Density-matrix bounds for tricarbon monoxide (CCCO) as C1–C2–C3 bends, (4e, 4o)

The model geometry is linear, with these bond lengths in Å: C1–C2 1.28; C2–C3 1.30; C3–O 1.15. From there the angle C1–C2–C3 is set to θ = 90°, 105°, 120°, 135°, 150°, 165° and 180°, the two arms turning rigidly. At each point H is the Coulomb Hamiltonian of 4 electrons in the 4 natural orbitals of a ¹A′ CASSCF/def2-SVP solution, with 11 inner orbitals (11 a′) kept full. This finite model is defined by its integrals in double precision, and its lower bounds say nothing about the continuum.

Orbitals at 165° (Cs labels; main atomic weights):
1 (a″): π(C2–C3, C3–O); O 2p 42%, C3 2p 38%
2 (a″): π(C1–C2); C2 2p 42%, O 2p 29%
3 (a″): π*(C1–C2, C3–O); C1 2p 49%, C3 2p 26%
4 (a″): π*(C–C, C–O); C2 2p 32%, C3 2p 31%, non-valence 10%

E(θ) is H's lowest singlet eigenvalue, in millihartree (mEh) from −188.169 hartree. The correlation energy will mean its depth below the restricted Hartree–Fock solution of H that is reached from Φ, the closed-shell determinant of these orbitals with most weight in that state. How do the lower bounds hold up along this path, and do MP2 or coupled cluster fall below them?

Energy bounds are rounded outwards (lower ones down, upper ones up), and MP2, CCSD and CCSD(T) energies towards E. The bounds' gaps, and the percentages that follow, come from the printed numbers, and are rounded up where marked ≤.

⟨H⟩ is linear in the one- and two-electron density matrices (the moments), so its minimum under conditions that every state obeys is a lower bound, here certified in interval arithmetic. The minimizing moments are called the optimum. With annihilators a, occupations n = a†a and their total N, ⟨B†B⟩ ≥ 0 for any linear combination B of monomials aa (D), a†a† (Q) or a†a (G). For aaa (T1) or a†aa (T2), the three-electron terms cancel in ⟨B†B + BB†⟩ ≥ 0. The moments are spin-invariant, and obey the sum rules ⟨X(N − 4)⟩ = ⟨XS_z⟩ = 0 for X = 1 or a†a.

Full CI gives the trial state Ψ (¹A′), which is numerically exact, so the gaps below are the lower bounds' own slack.
θ | natural occupations | weight of Φ | correlation energy | E ≤
90° | 1.97 1.94 0.06 0.03 | 0.96 | 42.7 | −18.875
105° | 1.97 1.94 0.07 0.03 | 0.95 | 44.8 | −31.462
120° | 1.97 1.93 0.07 0.03 | 0.95 | 46.1 | −38.687
135° | 1.97 1.93 0.08 0.03 | 0.95 | 46.8 | −43.385
150° | 1.97 1.93 0.08 0.03 | 0.95 | 47.1 | −46.509
165° | 1.96 1.93 0.08 0.03 | 0.95 | 47.2 | −48.251
180° | 1.96 1.93 0.08 0.03 | 0.95 | 47.3 | −48.812

Lower bounds, with each gap as a share of the correlation energy:
θ | DQ | DQG | DQG+T1 | DQG+T1+T2
90° | −36.66 (42%) | −20.578 (4.0%) | −18.902 (0.063%) | −18.876 (≤ 0.0024%)
105° | −50.86 (43%) | −33.307 (4.1%) | −31.492 (0.067%) | −31.463 (≤ 0.0023%)
120° | −59.1 (44%) | −40.556 (4.1%) | −38.716 (0.063%) | −38.688 (≤ 0.0022%)
135° | −64.3 (45%) | −45.247 (4.0%) | −43.414 (0.062%) | −43.386 (≤ 0.0022%)
150° | −67.8 (45%) | −48.361 (3.9%) | −46.538 (0.062%) | −46.510 (≤ 0.0022%)
165° | −69.8 (46%) | −50.095 (3.9%) | −48.279 (0.059%) | −48.252 (≤ 0.0022%)
180° | −70.4 (46%) | −50.654 (3.9%) | −48.840 (0.059%) | −48.813 (≤ 0.0022%)
mean seconds | 0.03 | 0.04 | 0.05 | 0.1

Next is the DQG optimum, uncertified. An eigenvalue is the least value of a condition's mean square over B with coefficients of norm 1 (– if above −10⁻⁵).
θ | DQG gap | largest difference from Ψ's occupations | T1 eigenvalue | T2 eigenvalue | gap closed by T1
90° | 1.703 | 0.0027 | −0.0043 | −0.0070 | 98%
105° | 1.845 | 0.0035 | −0.0044 | −0.0072 | 98%
120° | 1.869 | 0.0038 | −0.0043 | −0.0070 | 98%
135° | 1.862 | 0.0039 | −0.0042 | −0.0069 | 98%
150° | 1.852 | 0.0040 | −0.0041 | −0.0068 | 98%
165° | 1.844 | 0.0040 | −0.0041 | −0.0067 | 98%
180° | 1.842 | 0.0040 | −0.0041 | −0.0067 | 98%

At 90°, Ψ has the leading weights |2200⟩ 0.957, |2020⟩ 0.017, |1111⟩ 0.013 (digits are occupations of that point's natural orbitals, in order). The DQG optimum violates T1, for example on orbitals 1 [π(C2–C3, C3–O)], 2 [π(C1–C2)] and 3 [π*(C1–C2, C3–O)]. Take B₁ = a₃↑a₂↓a₁↑ and B₂ = a₃↓a₂↑a₁↑ (braces are anticommutators).
rounded mean of | Ψ | DQG
{B₁†, B₁} = n₁↑n₂↓n₃↑ + (1−n₁↑)(1−n₂↓)(1−n₃↑) = 1 − n₁↑ − n₂↓ − n₃↑ + n₁↑n₂↓ + n₁↑n₃↑ + n₂↓n₃↑ | 0.0052 | 0.0009
{B₂†, B₂} = n₁↑n₂↑n₃↓ + (1−n₁↑)(1−n₂↑)(1−n₃↓) | 0.0003 | 0.0005
{B₁†, B₂} = [n₁↑ + (1−n₁↑)]a†₂↓a†₃↑a₃↓a₂↑ = a†₂↓a†₃↑a₃↓a₂↑ | 0.0011 | 0.0033
In the last column the cross term's size exceeds the Cauchy–Schwarz limit √(0.0009×0.0005) = 0.0007. For B = B₁ − B₂, ⟨B†B + BB†⟩ = 0.0009 + 0.0005 − 2×0.0033 = −0.0052, against 0.0033 in Ψ. Alone, this 2×2 block gives E ≥ −20.314, closing 16% of the gap.

At 120°, where the DQG gap is largest in mEh, Ψ has the leading weights |2200⟩ 0.949, |2020⟩ 0.023, |1111⟩ 0.013. The DQG optimum violates T1, for example on orbitals 1 [π(C2–C3, C3–O)], 2 [π(C1–C2)] and 3 [π*(C1–C2, C3–O)]. Take B₁ = a₃↑a₂↓a₁↑ and B₂ = a₃↓a₂↑a₁↑.
rounded mean of | Ψ | DQG
{B₁†, B₁} = n₁↑n₂↓n₃↑ + (1−n₁↑)(1−n₂↓)(1−n₃↑) = 1 − n₁↑ − n₂↓ − n₃↑ + n₁↑n₂↓ + n₁↑n₃↑ + n₂↓n₃↑ | 0.0049 | 0.0011
{B₂†, B₂} = n₁↑n₂↑n₃↓ + (1−n₁↑)(1−n₂↑)(1−n₃↓) | 0.0006 | 0.0006
{B₁†, B₂} = [n₁↑ + (1−n₁↑)]a†₂↓a†₃↑a₃↓a₂↑ = a†₂↓a†₃↑a₃↓a₂↑ | 0.0016 | 0.0033
In the last column the cross term's size exceeds the Cauchy–Schwarz limit √(0.0011×0.0006) = 0.0008. For B = B₁ − B₂, ⟨B†B + BB†⟩ = 0.0011 + 0.0006 − 2×0.0033 = −0.0049, against 0.0023 in Ψ. Alone, this 2×2 block gives E ≥ −40.276, closing 15% of the gap.

At 165°, Ψ has the leading weights |2200⟩ 0.946, |2020⟩ 0.026, |1111⟩ 0.014. The DQG optimum violates T1, for example on orbitals 1 [π(C2–C3, C3–O)], 2 [π(C1–C2)] and 4 [π*(C–C, C–O)]. Take B₁ = a₄↑a₂↑a₁↓ and B₂ = a₄↓a₂↑a₁↑.
rounded mean of | Ψ | DQG
{B₁†, B₁} = n₁↓n₂↑n₄↑ + (1−n₁↓)(1−n₂↑)(1−n₄↑) = 1 − n₁↓ − n₂↑ − n₄↑ + n₁↓n₂↑ + n₁↓n₄↑ + n₂↑n₄↑ | 0.0046 | 0.0013
{B₂†, B₂} = n₁↑n₂↑n₄↓ + (1−n₁↑)(1−n₂↑)(1−n₄↓) | 0.0007 | 0.0004
{B₁†, B₂} = [n₂↑ + (1−n₂↑)]a†₁↓a†₄↑a₄↓a₁↑ = a†₁↓a†₄↑a₄↓a₁↑ | 0.0017 | 0.0032
In the last column the cross term's size exceeds the Cauchy–Schwarz limit √(0.0013×0.0004) = 0.0007. For B = B₁ − B₂, ⟨B†B + BB†⟩ = 0.0013 + 0.0004 − 2×0.0032 = −0.0047, against 0.0019 in Ψ. Alone, this 2×2 block gives E ≥ −49.643, closing 25% of the gap.

MP2, CCSD (iterated from the CISD amplitudes) and CCSD(T) are floating-point values for the same H, on the restricted Hartree–Fock solution that Φ relaxes to.
θ | HOMO–LUMO gap (hartree) | MP2 | CCSD | CCSD(T)
90° | 0.63 | −2.5 | −18.63 | −18.786
105° | 0.59 | −14.0 | −31.23 | −31.381
120° | 0.57 | −20.5 | −38.46 | −38.612
135° | 0.55 | −24.9 | −43.16 | −43.315
150° | 0.54 | −27.9 | −46.29 | −46.441
165° | 0.54 | −29.6 | −48.03 | −48.185
180° | 0.54 | −30.1 | −48.60 | −48.746
All the values shown lie above the upper bounds, and so above E.

One point's lower bound and another's upper bound enclose E(90°) − E(180°), which the trial energies put at 29.937.
conditions | at least | at most | width over that
DQG | −20.578 − (−48.812) = 28.234 | −18.875 − (−50.654) = 31.779 | 12%
DQG+T1 | −18.902 − (−48.812) = 29.91 | −18.875 − (−48.840) = 29.965 | 0.18%
DQG+T1+T2 | −18.876 − (−48.812) = 29.936 | −18.875 − (−48.813) = 29.938 | 0.0067%
DQG+T1 proves that 180° is the lowest of these points in this orbital space, whereas DQG cannot rule out 165°.